Spectral gap of a quantum graph with twelve vertices and 14 wires

The wires are AG, DG, GH, HL of length 1; AB, AD, BI, CH, EF, EJ, FK of length 2; BC, CE, DF of length 4. The Hamiltonian is −d²/dx², with ψ continuous and outgoing slopes that add up to zero at each vertex, so λ₁ = 0. Bound the gap λ₂. Which wire's length matters most?

Bounds are rounded outwards (lower ones down, upper ones up). Percentages and ratios come from the printed bounds.

Cutting BI, EJ, FK or HL disconnects the graph, so rearrangement compares it only with an interval of the same length 30 (Nicaise): λ₂ ≥ π²/900 ≥ 0.0109.

From above, take ψ linear on each wire, with A = −4, B = −6, C = −2, D = −2, E = 7, F = 7, G = −3, H = −3, I = −7, J = 8, K = 8, L = −3.

wire | ℓ | ∫ψ′² | ∫ψ | ∫ψ²
AB | 2 | 2 | −10 | 152/3
AD | 2 | 2 | −6 | 56/3
AG | 1 | 1 | −7/2 | 37/3
BC | 4 | 4 | −16 | 208/3
BI | 2 | 1/2 | −13 | 254/3
CE | 4 | 81/4 | 10 | 52
CH | 2 | 1/2 | −5 | 38/3
DF | 4 | 81/4 | 10 | 52
DG | 1 | 1 | −5/2 | 19/3
EF | 2 | 0 | 14 | 98
EJ | 2 | 1/2 | 15 | 338/3
FK | 2 | 1/2 | 15 | 338/3
GH | 1 | 0 | −3 | 9
HL | 1 | 0 | −3 | 9
all | 30 | 105/2 | 2 | 700

With its mean removed, λ₂ ≤ (105/2)/(700 − 2²/30) = 1575/20996 ≤ 0.07502.

On all such functions, ∫ψ′² − 0.072∫ψ² has the diagonal (1.88, 1.058, 0.76, 1.582, 1.058, 1.058, 2.928, 2.404, 0.452, 0.452, 0.452, 0.976) and the off-diagonals −1.012 for ℓ = 1, −0.524 for ℓ = 2 and −0.298 for ℓ = 4. Of its pivots 1.88, 0.912, 0.663, 1.41, 0.924, 0.693, 0.846, 0.187, −2.06, 0.178, 0.141, 0.144, one is negative, so these functions' gap exceeds 0.072. The rest of a general ψ vanishes at the vertices, adds its energy without a cross term, and costs at least π²/16. By Cauchy–Schwarz, 1/λ₂ ≤ 1/0.072 + 16/π², so λ₂ ≥ 0.06447. Dividing the wires into equal elements, the same two arguments give:

length | nodes | lower | upper | width/upper | time
1 | 28 | 0.07207 | 0.07261 | 0.74% | 2 ms
1/2 | 58 | 0.07214 | 0.07228 | 0.19% | 3 ms
1/4 | 118 | 0.072163 | 0.072197 | 0.047% | 8 ms
1/8 | 238 | 0.0721677 | 0.0721761 | 0.012% | 40 ms

On a wire of length ℓ, a solution of energy k² is fixed by its end values, which allows an exact count. The number of levels below k² is Σ⌊kℓ/π⌋ plus the number of negative Gaussian pivots of the vertex matrix with diagonal Σ cot kℓ and off-diagonals −1/sin kℓ.

Here every kℓ is below π, so only the pivots count.

k | pivots, A to L | count
0.26864 | 6.99, 3.35, 2.38, 5.20, 3.35, 2.49, 2.99, −0.059, 113, 0.610, 0.409, 0.00048 | 1
0.26865 | 6.99, 3.35, 2.38, 5.20, 3.35, 2.49, 2.99, −0.060, 111, 0.610, 0.409, −0.00095 | 2

The count alone gives 0.0721674 ≤ λ₂ ≤ 0.0721729, and its lower bound is 6.6 times the first one. The elements' best lower bound is sharper, so in all 0.0721677 ≤ λ₂ ≤ 0.0721729.

Shortening a wire cannot lower λ₂. Here each in turn loses a length of 1/2.

wire | trial ψ at its vertices | new λ₂ ≥ | new λ₂ ≤ | change of midpoint
CE | −2, 7 | 0.076377 | 0.076379 | +5.8%
DF | −2, 7 | 0.076429 | 0.076430 | +5.9%
BC | −6, −2 | 0.074094 | 0.074095 | +2.7%
AB | −4, −6 | 0.074309 | 0.074311 | +3.0%
AD | −4, −2 | 0.073397 | 0.073399 | +1.7%
AG | −4, −3 | 0.073340 | 0.073341 | +1.6%
BI | −6, −7 | 0.074519 | 0.074521 | +3.3%
CH | −2, −3 | 0.072743 | 0.072744 | +0.79%
DG | −2, −3 | 0.073482 | 0.073483 | +1.8%
EJ | 7, 8 | 0.075129 | 0.075130 | +4.1%
FK | 7, 8 | 0.075089 | 0.075090 | +4.0%
EF | 7, 7 | 0.074667 | 0.074668 | +3.5%
GH | −3, −3 | 0.072652 | 0.072653 | +0.67%
HL | −3, −3 | 0.072649 | 0.072650 | +0.66%

Among these, the largest rise is 5.9%, for DF.